The N3–C4 spin correlation in 2-thiouracil from energy bounds alone

2-Thiouracil, C₄H₄N₂OS, is the planar ring NH–C(S)–NH–C(O)–CH–CH, numbered 1 to 6 in that order, with S7 on C2 and O8 on C4. The ring atoms lie on a circle in the yz plane, with z pointing from its centre to N1 and numbers increasing from +z towards +y, and outside bonds are radial. It has N1–C2 = 1.37, C2–N3 = 1.37, N3–C4 = 1.40, C4–C5 = 1.47, C5–C6 = 1.36, C6–N1 = 1.37, C2–S7 = 1.67, C4–O8 = 1.22, N–H = 1.01 and C–H = 1.09 Å. Ĥ is the Coulomb Hamiltonian of 10 π electrons (56 more are frozen) in 8 orbitals: π₁² π₂² π₃² π₄² π₅² of Hartree–Fock (RHF) in cc-pVDZ, and the 3 virtual π combinations closest to the STO-3G space. Its rounded integrals define a finite-basis problem, not the continuum one. Energies are in mEh, with totals counted from E(RHF) = −735.139 Eh. The Fock levels are π₁ −659, π₂ −567 (33% on N1), π₃ −495 (32% on N3), π₄ −388, π₅ −329 (63% on S7), π₆ 166 (31% on C6), π₇ 187 (33% on C2) and π₈ 368 (31% on C4). Percentages are uncertified weights of orbitals on atoms and, below, of vectors in excitations i → a of the RHF determinant (only the largest are listed).

ψ is the lowest of 1176 ¹A′ states (in Cs), and A is the N3–C4 spin correlation, the scalar product of the π spins on the two atoms. Operators are projected on these states. Atomic orbitals are the valence STO-3G functions, projected on the active orbitals and Löwdin-orthogonalized. Enclose ⟨A⟩ in ψ from the concavity of the lowest energy of Ĥ + λA, using a sharp floor under the second level and these trial states, found anew at each λ in fixed orbitals: Ritz vectors in the Hartree–Fock determinant's Krylov spaces. Bounds are rounded outwards. Widths are taken from the printed bounds; other table entries, intermediate steps and diagnostics use unrounded values.

As exceptions, the worked example's bounds on ⟨A⟩, its δ, each λ* and ratios quoted in the text come from the printed numbers. The Ritz bound U is rounded up, and Temple's L down.

The RHF value is −0.06. A's spectrum lies between A₋ = −0.75 and A₊ = 0.25. With ψ as a trial state, the lowest ¹A′ level of Ĥ + λ(A + 0.06) obeys E₀(λ) ≤ E₀(0) + λ(⟨A⟩ + 0.06). So ⟨A⟩ is enclosed by a Ritz bound U ≥ E₀(0) and Temple's L = E − σ²/(β − E) ≤ E₀(±λ), where E and σ are a trial state's mean energy and spread. β is the second level (at λ = 0, 55% π₅ → π₆) rounded down, and is proved by an untimed Cholesky factorization after lifting the lowest state. λ is in mEh.

Krylov 4 (4 functions) has U = −61.00. At λ = 100, L = −62.557 − 26.689²/(208 + 62.557) > −65.20, so ⟨A⟩ ≥ −0.06 + (−65.20 + 61.00)/100 ≈ −0.102. At λ = −200, L = −63.821 − 27.495²/(207 + 63.821) ≈ −66.62, so ⟨A⟩ ≤ −0.06 + (−61.00 + 66.62)/200 ≈ −0.031.
λ | E | σ | β | L | ⟨A⟩
−1000 | −118.22 | 54.7 | 128 | −130.38 | ≤ 0.010
−500 | −78.08 | 32.6 | 187 | −82.09 | ≤ −0.017
−200 | −63.82 | 27.5 | 207 | −66.62 | ≤ −0.031
−100 | −61.56 | 26.3 | 210 | −64.11 | ≤ −0.028
−50 | −61.04 | 25.9 | 211 | −63.51 | ≤ −0.009
0 | −61.00 | 25.7 | 211 | −63.43 | –
20 | −61.13 | 25.7 | 211 | −63.56 | ≥ −0.188
50 | −61.49 | 25.9 | 210 | −63.96 | ≥ −0.120
100 | −62.56 | 26.7 | 208 | −65.20 | ≥ −0.102
200 | −66.73 | 30.9 | 200 | −70.32 | ≥ −0.107
500 | −102.80 | 62.5 | 97 | −122.33 | ≥ −0.183

Summed over excited states, the uncertified curvature −E₀″(0) is χ = 2×0.0664²/345 (61% π₄ → π₇) + 2×0.0861²/444 (19% π₄ → π₈) + 2×0.0636²/449 (32% π₃ → π₆) + 2×0.0671²/512 (10% π₃ π₅ → π₆²) + … ≈ 0.000217. If the uncertainty δ = U − L(0) = 2.43 and χ stayed constant, ±λ would give a width of 2δ/λ + χλ, which is least, 0.065, at λ* = √(4.86/0.000217) ≈ 150. Of the actual 0.071, rounding aside, about 44% comes from curvature, 43% from the errors of L and the rest from the error of U.

For each trial space, trying round λ in a range set by λ*, the excitation gap and A's spread, and with the width in units of 0.00424, the distance from RHF's −0.05996 to the uncertified true −0.06420:
trial | dimension | ms each | δ | λ* | best λ tried | lower | upper | width
RHF | 1 | <0.1 | 260 | 1500 | 200, −500 | A₋ | A₊ | 240
Krylov 2 | 2 | 3 | 30 | 530 | 200, −500 | −0.27 | 0.06 | 78
Krylov 4 | 4 | 6 | 2.4 | 150 | 100, −200 | −0.102 | −0.031 | 17
Krylov 6 | 6 | 9 | 0.29 | 52 | ±50 | −0.076 | −0.053 | 5.4
Krylov 8 | 8 | 12 | 0.032 | 17 | ±20 | −0.0681 | −0.0604 | 1.8
Krylov 12 | 12 | 18 | 0.00059 | 2.3 | ±2 | −0.0648 | −0.0636 | 0.28

From Krylov 4 to Krylov 12, δ shrinks 4100-fold and the width 59-fold. The RHF value, −0.05996, is first excluded by Krylov 8, and Krylov 12 proves that correlation in this space lowers ⟨A⟩ by 0.0036 to 0.0049. ⟨A⟩ is negative, as Krylov 4 is the first to prove.